Dicke model of 50 qubits with a diamagnetic term

N = 50 qubits with Pauli matrices X, Y, Z couple to an untruncated mode through q = a + a† and y = ΣXᵢ/√N. In units of a's quantum,
H = a†a + 0.5ΣZᵢ + 0.1q² + 0.6qy.
Enclose the ground energy E over all spin sectors, and ⟨q²⟩.

Bounds are rounded outwards (lower ones down, upper ones up), and product states' energies are rounded up. Gaps come from the printed numbers.

With |A|² = A†A, a†a = |a − a†|²/4 + q²/4 − 1/2, so the commuting coordinates x = (q, y) have the potential xᵀKx/4, with K = [1.4, 1.2; 1.2, 0]. The qubits' splitting is Δ = 1. If their total spin were an oscillator (Holstein–Primakoff), the squared frequencies would be the eigenvalues of diag(1, 1)(K + diag(0, 1)), so z² − 2.4z − 0.04 = 0 and z ≈ −0.0166, 2.42. A negative root means that ⟨X⟩ = 0 is unstable at large N, so there is no estimate. A product state with ⟨X⟩ = 0.234, and each mode in its best Gaussian state, gives E ≤ −24.918. Ritz's method on 3321 permutation-symmetric states about ⟨X⟩ = 0 gives E ≤ −25.177, a gain of C ≈ 0.259.

From below, subtract |A|²/4 for one operator A on each mode and each qubit, as if the ground state were a Gaussian in x.
For a: A = (a − a†) + 0.96q + 0.73y. Its commutator leaves (0.96 − 1)/2 = −0.02.
For a qubit: A = −icY + 1.03(X − y/√50) + (0.69q + 0.72y)/√50. Its own X has the weight 1.03 + (0.72 − 1.03)/50 = 1.0238, so c = 1/1.0238 ≈ 0.97675 makes the commutator supply 0.5Z. In the sum over the group, Σ(X − y/√N)² = N − y² and its cross terms cancel, so the group costs 50(c² + 1.03²)/4 ≤ 25.187.
Let W's rows be the linear forms in x that end each A. What is left of K is
K + diag(0, 1.03²) − WᵀW = [0.0023, 0.0024; 0.0024, 0.0096].
That is positive semidefinite, with the nonzero pivots 0.0023, 0.0071, so E ≥ −0.02 − 25.187 = −25.207.

With more digits, and with parts of W left out:
restriction | lower bound | gap/C | time
no x in the mode's A (adiabatic) | −25.510 | 1.3 | 9 ms
W diagonal | −25.883 | 2.7 | 10 ms
no q in the qubits' A | −25.351 | 0.67 | 10 ms
no y in the mode's A | −25.441 | 1.0 | 10 ms
no restriction | −25.197 | 0.077 | 9 ms

Re-optimized squares give H + 0.05q² ≥ −25.073 and H − 0.01q² ≥ −25.243. Subtracting E ≤ −25.177 and dividing shows 2.08 ≤ ⟨q²⟩ ≤ 6.6 in the ground state, where a's vacuum has 1.

With one thing changed, and C taken afresh in each row:
change | product state's ⟨X⟩ | its energy | oscillator estimate | E | gap/C
mode–qubit couplings × 0.25 | 0 | −24.9083920 | −24.9172830 | [−24.9172810, −24.9172797] | 1.5e-4
× 0.5 | 0 | −24.908392 | −24.946481 | [−24.946429, −24.946411] | 4.7e-4
× 0.75 | 0 | −24.90839 | −25.00800 | [−25.00749, −25.00725] | 0.0024
× 1.5 | 0.902 | −34.238 | unstable | [−34.419, −34.277] | 3.6
× 2 | 0.97 | −54.375 | unstable | [−54.487, −54.389] | 7.0
each N × 4 | 0.234 | −99.948 | unstable | [−100.249, −100.219] | 0.11
each N × 20 | 0.234 | −500.106 | unstable | [−500.417, −500.347] | 0.29